Two strictly correlated electrons in an exponential dot

In the continuous plane, two electrons have a density ρ ∝ exp(−2r). Pairs at distance d repel with w = exp(−d/5)/d. V is the least mean repulsion of any plan, a joint distribution of the two positions with density ρ.

Bounds on the repulsion are rounded outwards (lower ones down, upper ones up). Gaps come from the printed numbers.

The distance is at most r₁ + r₂, with equality on opposite sides of the centre. Its mean is therefore at most ∫rρ = 2, and as w is falling and convex, V ≥ w(∫rρ) ≥ 0.335. Convexity also makes it best to match small radii with large ones, since swapping partners brings two distances closer together whenever one pair has both larger radii. With N(r) the mean number within r, the optimal plan has N(r₁) = t and N(r₂) = 2 − t, for t uniform in (0, 1). The two radii meet at r = 0.839.

To bound its energy, cut t into K equal slices. Since w is convex, a pair's mean repulsion in a slice is at least w at its mean distance (Jensen), and at most the chord of w there, drawn across all distances that the positions' ranges allow (w at the least, if they are unbounded). For K = 5, with the chords from unrounded radii:
t | inner radius | outer radius | mean distance | repulsion ≥ | ≤
0 to 0.2 | 0 to 0.266 | 1.94 to ∞ | 0.169 + 2.55 | 0.213 | 0.349
0.2 to 0.4 | 0.266 to 0.412 | 1.50 to 1.94 | 0.3408 + 1.698 | 0.326 | 0.337
0.4 to 0.6 | 0.412 to 0.549 | 1.22 to 1.50 | 0.481 + 1.35 | 0.378 | 0.386
0.6 to 0.8 | 0.549 to 0.688 | 1.01 to 1.22 | 0.618 + 1.11 | 0.409 | 0.416
0.8 to 1 | 0.688 to 0.839 | 0.839 to 1.01 | 0.762 + 0.923 | 0.423 | 0.430

Averaging over the slices, with the last upper bound standing for V in gap/V:
K | V ≥ | V ≤ | gap/V | time
1 | 0.335 | 1.008 | 191% | <0.01 s
2 | 0.344 | 0.508 | 46% | <0.01 s
5 | 0.3498 | 0.3836 | 9.6% | <0.01 s
20 | 0.3523 | 0.3560 | 1.0% | 0.02 s
100 | 0.35265 | 0.35300 | 0.099% | 0.09 s
500 | 0.352686 | 0.352726 | 0.011% | 0.4 s

The dual certificate is the Kantorovich potential u, with u′(r) = w′(r + f), where f is the partner's radius, and u(∞) = 0. Then u(r₁) + u(r₂) − w(d) is greatest on the plan, where it equals 0.818, so V = ∫ρu − 0.818. Uncertified values:
r | N(r) | f | w(r + f) | u(r) | u(f)
0.052 | 0.010 | 3.71 | 0.125 | 0.816 | 0.127
0.12 | 0.049 | 2.80 | 0.191 | 0.810 | 0.199
0.22 | 0.145 | 2.14 | 0.264 | 0.797 | 0.285
0.34 | 0.298 | 1.69 | 0.328 | 0.773 | 0.373
0.45 | 0.455 | 1.411 | 0.370 | 0.746 | 0.443
0.55 | 0.602 | 1.22 | 0.397 | 0.717 | 0.498
0.65 | 0.746 | 1.06 | 0.415 | 0.685 | 0.547
0.76 | 0.898 | 0.924 | 0.424 | 0.649 | 0.593
0.88 | 1.050 | 0.800 | 0.425 | 0.608 | 0.635
1.1 | 1.291 | 0.624 | 0.411 | 0.535 | 0.694
1.5 | 1.602 | 0.411 | 0.357 | 0.419 | 0.756
2.1 | 1.844 | 0.229 | 0.269 | 0.292 | 0.795